Free energy of a sixteen-vertex model on the square lattice

Each edge of the infinite square lattice is empty (0) or carries a bond (1). A vertex has Boltzmann weight 3 with no bond, three bonds or four bonds; 2 with one bond; and is otherwise forbidden. Bound κ = lim Z^(1/N), where Z sums these weights on a rectangle of N vertices, with the outgoing edges free. The free energy per vertex is −kT ln κ.

Bounds are rounded outwards (lower ones down, upper ones up). Gaps and percentages come from the printed numbers.

Let λₙ and μₙ be the growth factors of Z per row on an open strip and on a cylinder, with rows of n vertices. Building Z column by column instead uses a matrix S that is symmetric, because the weights are mirror symmetric. Rayleigh's principle for S, with half of a strip as trial vector, gives κ^(n−m) ≥ λₙ/λₘ for even m < n, and tr Sⁿ gives κⁿ ≤ μₙ for even n (Calkin–Wilf).

Each growth factor is the top eigenvalue of a transfer matrix T, in which a row stands for the n edges that lead to the next. Rows equivalent under spatial symmetry form one class. Entry (i, j) sums the weights of all rows of class j that can follow one of class i. Rows that are forbidden, or that nothing can follow, are left out.

With no vertices a row is one free edge, so λ₀ = 2.
Strip of 1, on 0, 1: T = [7 5; 5 9], so λ₁ = 8 + √26 ≈ 13.099.
Strip of 2, on 00, 01, 11: T = [29 32 13; 16 40 24; 13 48 45] has the characteristic factor x³ − 114x² + 2432x − 8960, so λ₂ ≈ 87.325.
Cylinder of 2, joined both ways round, on 00, 01, 11: T = [17 12 13; 6 25 9; 13 18 27] has the characteristic factor x³ − 69x² + 1156x − 5360, so μ₂ ≈ 46.707.
Strip of 3, on 000, 001, 010, 011, 101, 111: T = [115 136 62 76 36 35; 68 153 38 101 60 66; 62 76 72 150 35 63; 38 101 75 207 66 117; 36 120 35 132 99 126; 35 132 63 234 126 216] maps (18, 21, 20, 28, 26, 39) to (10595, 12159, 11719, 16380, 15052, 22914), so 15052/26 ≤ λ₃ ≤ 10595/18. Numerically, λ₃ ≈ 584.28.
Cylinder of 3, on 000, 001, 011, 111: T = [63 114 36 35; 38 72 95 27; 12 95 117 72; 35 81 216 108] maps (12, 12, 17, 26) to (3646, 3637, 5145, 7872), so 5145/17 ≤ μ₃ ≤ 3646/12. Numerically, μ₃ ≈ 302.86.
Strip of 4, on 0000, 0001, 0010, 0011, 0101, 0110, 0111, 1001, 1011, 1111: T = [461 536 500 332 288 136 188 160 168 97; 268 619 310 378 330 94 265 276 282 186; 250 310 460 415 250 186 393 84 265 171; 166 378 415 709 336 180 513 144 510 315; 144 330 250 336 349 213 585 138 465 324; 136 188 372 360 426 477 738 97 342 306; 94 265 393 513 585 369 981 186 639 567; 160 552 168 288 276 97 372 477 468 360; 84 282 265 510 465 171 639 234 900 594; 97 372 342 630 648 306 1134 360 1188 1053] maps (19, 22, 21, 29, 26, 28, 39, 26, 36, 55) to (74850, 85287, 81429, 113958, 100991, 109850, 153572, 100514, 141108, 215164), so 100514/26 ≤ λ₄ ≤ 74850/19. Numerically, λ₄ ≈ 3913.0.
Cylinder of 4, on 0000, 0001, 0011, 0101, 0111, 1111: T = [257 552 352 168 96 97; 138 452 300 120 325 81; 88 300 538 156 450 198; 84 240 312 169 540 189; 24 325 450 270 882 297; 97 324 792 378 1188 567] maps (7, 7, 10, 9, 14, 21) to (14076, 14461, 19958, 18438, 27958, 42808), so 19958/10 ≤ μ₄ ≤ 14461/7. Numerically, μ₄ ≈ 2017.2.

Each eigenvalue lies between a Rayleigh quotient and the largest ratio (Tv)ᵢ/vᵢ of a positive vector (Collatz–Wielandt), and what follows uses those enclosures unrounded, or the exact values. The table skips some odd n, takes the best m, and gives the least gap so far in ln κ over the estimated entropy, Δ ≈ 0.879 per vertex.
n | m | κ ≥ | κ ≤ | gap/Δ | time
1 | 0 | 6.5495 | – | – | <0.01 s
2 | 0 | 6.6077 | 6.8343 | 3.8% | <0.01 s
3 | 2 | 6.6908 | – | 2.4% | <0.01 s
4 | 2 | 6.6940 | 6.7018 | 0.13% | <0.01 s
5 | 4 | 6.6987 | – | 0.053% | <0.01 s
6 | 4 | 6.69893 | 6.69936 | 0.0073% | <0.01 s
8 | 6 | 6.699251 | 6.699277 | 0.00044% | <0.01 s
10 | 8 | 6.6992717 | 6.6992733 | 2.7×10⁻⁵% | 0.01 s
12 | 10 | 6.699273039 | 6.699273133 | 1.6×10⁻⁶% | 0.04 s
13 | 12 | 6.699273117 | – | 2.7×10⁻⁷% | 0.03 s

In ln κ, the row n = 4 lies 0.090% of Δ below the best lower bound and 0.043% above the best upper one, whereas the naive λ₄^(1/4) = 7.909 lies 19% above the upper.

Altogether 6.699273117 ≤ κ ≤ 6.699273133, so 1.9019990305 ≤ ln κ ≤ 1.9019990329. Averaging each vertex weight independently, like Pauling, gives κ ≈ 4 × 26/16 = 6.5000, whose logarithm lies 3.4% of Δ below the lower bound.